Zero-point energy of HNSi with the exact kinetic energy

In HNSi, let ρ₁ and ρ₂ be the vectors from the central N to H and Si, in units of 1 and 1.549 Å, and θ the angle between them. Put uᵢ = 1/|ρᵢ|, zᵢ = 1 − uᵢ and d = cos θ + 1. With the commonest isotopes and the centre of mass removed, in cm⁻¹,

H = −16.73∇₁² − 0.2511∇₂² − (1.097∇₁ + 0.7083∇₂)² + V₁ + V₂ + (16.73u₁² + 0.2511u₂²)(398d + 53d²) + W,
V₁ = 192000z₁² − 8000z₁³ + 20000z₁⁶,
V₂ = 538000z₂² − 1075000z₂³ + 2×10⁸ z₂⁶,
W = −15000z₁z₂.

The potential was fitted to B3LYP/def2-TZVPP gradients near equilibrium, except for the sixth powers, which were added to keep each Vᵢ above most of its quadratic term. The rounded numbers define H. Bound the lowest of its levels E₀ ≤ E₁ ≤ … with zero angular momentum. All claims are about this model, not about experiment.

Bounds, including any figure marked "at least", are rounded outwards (lower ones down, upper ones up), and the coefficients of inequalities in the safe direction. Gaps and percentages come from the printed bounds.

Three steps lead to a solvable operator below H. The term with the sum of gradients is the central N atom's kinetic energy, which is nonnegative and is dropped. By Sturm's theorem V₁ ≥ 189000z₁² and V₂ ≥ 449000z₂². And completing squares, −15000z₁z₂ ≥ −2110z₁² − 26700z₂².

At zero angular momentum ψ depends only on the lengths ρᵢ and on c = cos θ, and on ρ₁ρ₂ψ each −∇ᵢ² acts as −∂²/∂ρᵢ² + uᵢ²L², with L² = −∂_c(1 − c²)∂_c. What is left therefore separates, since both bonds see the same angular operator L² + 398d + 53d². Its lowest levels λ are at least 27.84 and 84.02, as found in Legendre polynomials with the potential among high degrees replaced by its minimum.

Each bond is then a Kratzer problem k(−∂²/∂ρ² + λu²) + Dz², with levels D(1 − g/n²) for g = D/k and n = v + ½ + √(g + λ + ¼), v = 0, 1, …. For N–H, k = 16.73 and D = 189000 − 2110 = 186890, so g ≈ 11171.0 and the lowest has n − √g ≈ 0.632802 and an energy of at least 2217.95. For N–Si, k = 0.2511 and D = 449000 − 26700 = 422300, so g ≈ 1681800 and the lowest has n − √g ≈ 0.510830 and an energy of at least 332.49. Adding the two bonds' energies at the same λ, for quanta (v₁, v₂, angular), gives E₀ ≥ 2550.44 from (0, 0, 0), E₁ ≥ 3200.19 from (0, 1, 0), E₂ ≥ 3481.99 from (0, 0, 1) and E₃ ≥ 3848.45 from (0, 2, 0) (100 ms).

That bound on E₀ is 428 under the best upper bound below, or 14% of E₀. In the best trial state below (uncertified), the central atom's kinetic energy accounts for 298 of it, the lowered stretching curves for 62 and the cross terms for 27; the other 41 is gained by relaxing the state.

Now take ρ₁^103.3 exp(−103ρ₁) ρ₂^846.5 exp(−845ρ₂) (1 − cos θ)^26 times a polynomial in ρ₁, ρ₂ and cos θ. All integrals are rational multiples of its norm (3.0 s). The Ritz energy ε is an upper bound, and with E₁ ≥ 3200.19 and the variance σ², Temple's lower bound is ε − σ²/(3200.19 − ε), provided that the denominator is positive.

degree | functions | ε | σ² | Temple's bound | gap/E₀
0 | 1 | 2988 | 40890 | 2795 | 6.5%
2 | 10 | 2978.5 | 1747 | 2970.6 | 0.27%
4 | 35 | 2978.09 | 53.86 | 2977.84 | 0.0084%
6 | 84 | 2978.0835 | 0.7256 | 2978.0801 | 0.00011%
8 | 165 | 2978.08341 | 0.01365 | 2978.08334 | 2.4×10⁻⁶%
10 | 286 | 2978.08341 | 0.0004864 | 2978.08340 | 3.4×10⁻⁷%

So 2978.08340 ≤ E₀ ≤ 2978.08341 for HNSi. The harmonic frequencies of this H are 3729.3, 1237.6, 523.1 and 523.1, and half their sum, 3006.55, is too high by at least 28. The best state has ⟨z₁⟩ = 0.0125, ⟨z₂⟩ = 0.00314 and ⟨d⟩ = 0.038, uncertified.

Gaps and ratios use the printed bounds unless stated. Intermediate decimals and uncertified values are each rounded from full precision, but the half sum and the gain from relaxing use the printed ones. The final lower bound is the row of degree 10.